19 + 5 unequal charges on the sphere S³ with the inverse-cube repulsion 1/r³

24 classical particles lie on the unit sphere in ℝ⁴: 19 of kind A with charge q = 1 and 5 of kind B with charge q = 4. A pair at chord distance r has the energy qq′ times 1/r³. Enclose the lowest total energy E₀.

Bounds are rounded outwards (lower ones down, upper ones up). Unless stated otherwise, gaps come from the printed bounds, and shares of the gap are rounded so that they add up.

With t = x·y = 1 − r²/2, two unit charges have f(t) = 1/(2 − 2t)^(3/2). The zonal polynomials of S³ are P₁ = t, P₂ = (4t² − 1)/3, P₃ = 2t³ − t, P₄ = (16t⁴ − 12t² + 1)/5, … By the addition theorem, Σ_ij z_i z_j P_k(t_ij) ≥ 0 for any weights z.

First take z = q. Then any h = Σ c_k P_k ≤ f with c₁, c₂, … ≥ 0 gives E₀ ≥ [1521c₀ − 99h(1)]/2, as Σq = 39 and Σq² = 99. That is the Delsarte–Yudin problem for M = 169/11 ≈ 15.364 equal particles. If their low multipoles vanished, a particle's partners would have Σ t^j = M⟨t^j⟩ − 1, with the uniform average ⟨t^j⟩, that is −1, 2.8409, −1, 0.9205, −1, … The best h of degree m touches f at the nodes t of their Gauss or Radau rule, with weights w, and proves 49.5 Σ w f. The table uses the unrounded t and w.
m | t (w) | f(t) | lower bound
1 | −0.070 (14.36) | 0.3196 | 227
2 | −1 (2.62), 0.138 (11.75) | 0.1250, 0.4416 | 272.9
3 | −0.590 (5.97), 0.301 (8.39) | 0.1763, 0.6048 | 303.3
4 | −1 (0.38), −0.526 (5.99), 0.317 (8) | 0.1250, 0.1875, 0.6258 | 305.6

A single h touches f at the same t for all pairs, whatever their charges. Instead give pairs of the kinds a and b their own h_ab = c_ab + Σ G_k[a, b] P_k ≤ f. If the matrices G_k are positive semidefinite, each multipole term T_k = ½ Σ_ij q_i q_j G_k[a_i, a_j] P_k(t_ij) is nonnegative, and E is a constant plus Σ_pairs qq′(f − h_ab) + Σ T_k. A certificate of degree 4, checked in interval arithmetic, is
h_AA = 0.6699 + 1.325 P₁ + 1.377 P₂ + 1.03 P₃ + 0.433 P₄
h_AB = 0.6 + 0.998 P₁ + 0.855 P₂ + 0.468 P₃ + 0.129 P₄
h_BB = 0.5219 + 0.754 P₁ + 0.531 P₂ + 0.213 P₃ + 0.039 P₄
The G_k pass an exact positivity test, with determinants 0.0030, 0.00016, 0.00037, 0.00025. The constant is qq′c_ab for each pair, less ½q² Σ_k G_k[a, a] for each particle:
E₀ ≥ 171 × 0.6699 + 380 × 0.6 + 160 × 0.5219 − 9.5 × 4.165 − 40 × 1.537 = 325.0094.

Semidefinite programs give the best certificates. The middle columns are the dual optimum's nearest shell with at least 0.05 partners, as t (partners), and are uncertified.
degree | A around A | A around B | B around B | lower bound | seconds
1 | 0.008 (18) | −0.069 (19) | −0.152 (4) | 228 | 0.1
2 | 0.255 (13.55) | 0.138 (16.7) | 0.002 (2.99) | 276.7 | 0.1
4 | 0.557 (6.93) | 0.33 (11.33) | 0.062 (2.55) | 325.30 | 0.2
5 | 0.575 (5.87) | 0.364 (10.95) | 0.064 (2.17) | 329.43 | 0.3
6 | 0.57 (6.05) | 0.381 (9.9) | 0.124 (2.07) | 330.66 | 0.3
10 | 0.571 (5.98) | 0.381 (10) | 0.125 (1.97) | 330.70 | 0.6
18 | 0.571 (5.98) | 0.381 (10) | 0.125 (1.97) | 330.70 | 1.4

The best of 800 numerical descents has its nearest pairs in these ranges (up to four in a row).
pairs | t (partners) | energy of all such pairs
A around A | 0.67 to 0.5 (6), 0.17 to 0.16 (0.63), −0.01 to −0.02 (1.26), −0.11 to −0.15 (2.84) | 100.71
A around B | 0.45 to 0.27 (9.6), −0.14 (0.6), −0.3 to −0.34 (3.6), −0.42 to −0.45 (2.2) | 182.13
B around B | 0.07 (2.4), −0.47 (1.2), −0.59 (0.4) | 49.90
So 330.70 ≤ E₀ ≤ 332.74. Relative to the upper bound, the gap is 8.2% with a single h of degree 4, and with matrices 31% at degree 1, 17% at 2, 2.2% at 4, 0.99% at 5, 0.63% at 6, 0.61% at 10 and 0.61% at 18.

From unrounded values, the last gap comes from f − h on AB pairs (29%), f − h on AA pairs (24%), T₆ (11%), T₄ (10%) and other terms, each no larger (26% in all). In the degree-18 certificate, the top eigenvectors of G₁, G₂, …, times the charges, weight a B 2.85, 2.25, 1.56, 0.73, −0.24, −1.51 times as much as an A, against the charge ratio 4.